An SU(N) antiferromagnet on a graph of eight sites and twelve bonds

Each site has one of N colours A, B, …, and Pᵢⱼ swaps two sites. Enclose the lowest eigenvalue E₀ of
  (a) H = P₁₂ + P₁₃ + P₁₄ + 3P₂₅ + P₂₆ + P₃₄ + 3P₃₇ + P₄₈ + 3P₅₇ + 3P₅₈ + 3P₆₇ + P₆₈, with N = 3
  (b) H = 3P₁₂ + 4P₁₃ + 4P₁₄ + P₂₅ + P₂₆ + 4P₃₄ + 3P₃₇ + 3P₄₈ + P₅₇ + P₅₈ + P₆₇ + P₆₈, with N = 3
  (c) H = 3P₁₂ + 4P₁₃ + 4P₁₄ + 3P₂₅ + 3P₂₆ + 4P₃₄ + 3P₃₇ + 3P₄₈ + 3P₅₇ + 3P₅₈ + 3P₆₇ + 3P₆₈, with N = 3

(a) Each swap is ±1, so E₀ ≥ −22. A group of sites is classified by Young diagrams of at most N rows, written by their row lengths. The sum of the swaps of a new site with the group equals the content of the new box, its column minus its row (Jucys and Murphy). Too few colours forbid the lowest contents. The swaps of two new sites with a group add up to their two contents minus their own swap, which must be 1 if their boxes share a row and −1 if they share a column. Split H into the left sides of
  (1/2)(P₁₂ + P₁₃ + P₁₄) ≥ −1: site 1's box has content at least 1 − N = −2
  (1/2)(P₁₂ + P₂₅ + P₂₆) ≥ −1: site 2's box has content at least −2
  (1/2)(P₁₃ + P₃₄ + P₃₇) ≥ −1: site 3's box has content at least −2
  (1/2)(P₁₄ + P₃₄ + P₄₈) ≥ −1: site 4's box has content at least −2
  2(P₂₅ + P₅₇ + P₅₈) ≥ −4: site 5's box has content at least −2
  (1/2)(P₂₅ + P₅₇ + P₅₈ + P₂₆ + P₆₇ + P₆₈) ≥ −3/2: adding 5 and 6 to {2, 7, 8} gives at least 1 + 2 − 1 from (1, 1, 1), 0 − 2 − 1 from (2, 1), −1 + 0 − 1 from (3)
  (1/2)(P₃₇ + P₅₇ + P₆₇) ≥ −1: site 7's box has content at least −2
  (1/2)(P₄₈ + P₅₈ + P₆₈) ≥ −1: site 8's box has content at least −2
  2P₃₇ + 2P₆₇ ≥ −4
The shared terms add up: 2 + 1/2 + 1/2 = 3 for P₃₇, P₆₇, P₅₇, P₅₈; 1/2 + 1/2 = 1 for P₁₂, P₁₃, P₁₄, P₂₆, P₃₄, P₄₈, P₆₈; 1/2 + 2 + 1/2 = 3 for P₂₅. So E₀ ≥ −31/2 = −15.5.

For an upper bound, take the antisymmetric states of colours AC on sites 1 and 4; ABC on sites 2, 5 and 8; ABC on sites 3, 6 and 7. A swap is −1 within a group, and between groups its mean is the chance that the two colours agree. So ⟨H⟩ = 1/3 + 1/3 − 1 + 3·(−1) + 1/3 + 1/3 + 3·(−1) + 1/3 + 3·(1/3) + 3·(−1) + 3·(−1) + 1/3 = −10.

Hence −15.5 ≤ E₀ ≤ −10, a gap of 32% of the trial energy's depth below the spectrum's mean (at 22/3). Numerically (uncertified) E₀ ≈ −11.8184, so the lower bound has 67% of the slack.

(b) Each swap is ±1, so E₀ ≥ −27. Split H into the left sides of
  2(P₁₂ + P₁₃ + P₁₄) ≥ −4: site 1's box has content at least −2
  P₁₂ + P₂₅ + P₂₆ ≥ −2: site 2's box has content at least −2
  2(P₁₃ + P₃₄ + P₃₇) ≥ −4: site 3's box has content at least −2
  2(P₁₄ + P₃₄ + P₄₈) ≥ −4: site 4's box has content at least −2
  P₃₇ + P₅₇ + P₆₇ ≥ −2: site 7's box has content at least −2
  P₄₈ + P₅₈ + P₆₈ ≥ −2: site 8's box has content at least −2
Here 2 + 1 = 3 for P₁₂, P₃₇, P₄₈; 2 + 2 = 4 for P₁₃, P₁₄, P₃₄. So E₀ ≥ −18.

For an upper bound, take the antisymmetric states of colours ABC on sites 1, 3 and 4; AB on sites 2 and 6; ABC on sites 5, 7 and 8. So ⟨H⟩ = 3·(1/3) + 4·(−1) + 4·(−1) + 1/3 − 1 + 4·(−1) + 3·(1/3) + 3·(1/3) − 1 − 1 + 1/3 + 1/3 = −11.

Hence −18 ≤ E₀ ≤ −11, a gap of 35% of the trial energy's depth below the spectrum's mean (at 9). Numerically E₀ ≈ −14.5818, so the upper bound has 51% of the slack.

(c) Each swap is ±1, so E₀ ≥ −39. Split H into the left sides of
  2(P₁₂ + P₁₃ + P₁₄) ≥ −4: site 1's box has content at least −2
  P₁₂ + P₂₅ + P₂₆ ≥ −2: site 2's box has content at least −2
  2(P₁₃ + P₃₄ + P₃₇) ≥ −4: site 3's box has content at least −2
  2(P₁₄ + P₃₄ + P₄₈) ≥ −4: site 4's box has content at least −2
  2(P₂₅ + P₅₇ + P₅₈ + P₂₆ + P₆₇ + P₆₈) ≥ −6: adding 5 and 6 to {2, 7, 8} gives at least 1 + 2 − 1 from (1, 1, 1), 0 − 2 − 1 from (2, 1), −1 + 0 − 1 from (3)
  P₃₇ + P₅₇ + P₆₇ ≥ −2: site 7's box has content at least −2
  P₄₈ + P₅₈ + P₆₈ ≥ −2: site 8's box has content at least −2
Here 2 + 1 = 3 for P₁₂, P₃₇, P₄₈, P₅₇, P₅₈, P₆₇, P₆₈; 2 + 2 = 4 for P₁₃, P₁₄, P₃₄; 1 + 2 = 3 for P₂₅, P₂₆. So E₀ ≥ −24.

For an upper bound, take the antisymmetric states of colours ABC on sites 1, 3 and 4; ABC on sites 2, 5 and 7; AC on sites 6 and 8. So ⟨H⟩ = 3·(1/3) + 4·(−1) + 4·(−1) + 3·(−1) + 3·(1/3) + 4·(−1) + 3·(1/3) + 3·(1/3) + 3·(−1) + 3·(1/3) + 3·(1/3) + 3·(−1) = −15.

Hence −24 ≤ E₀ ≤ −15, a gap of 32% of the trial energy's depth below the spectrum's mean (at 13). Numerically E₀ ≈ −20.1349, so the upper bound has 57% of the slack.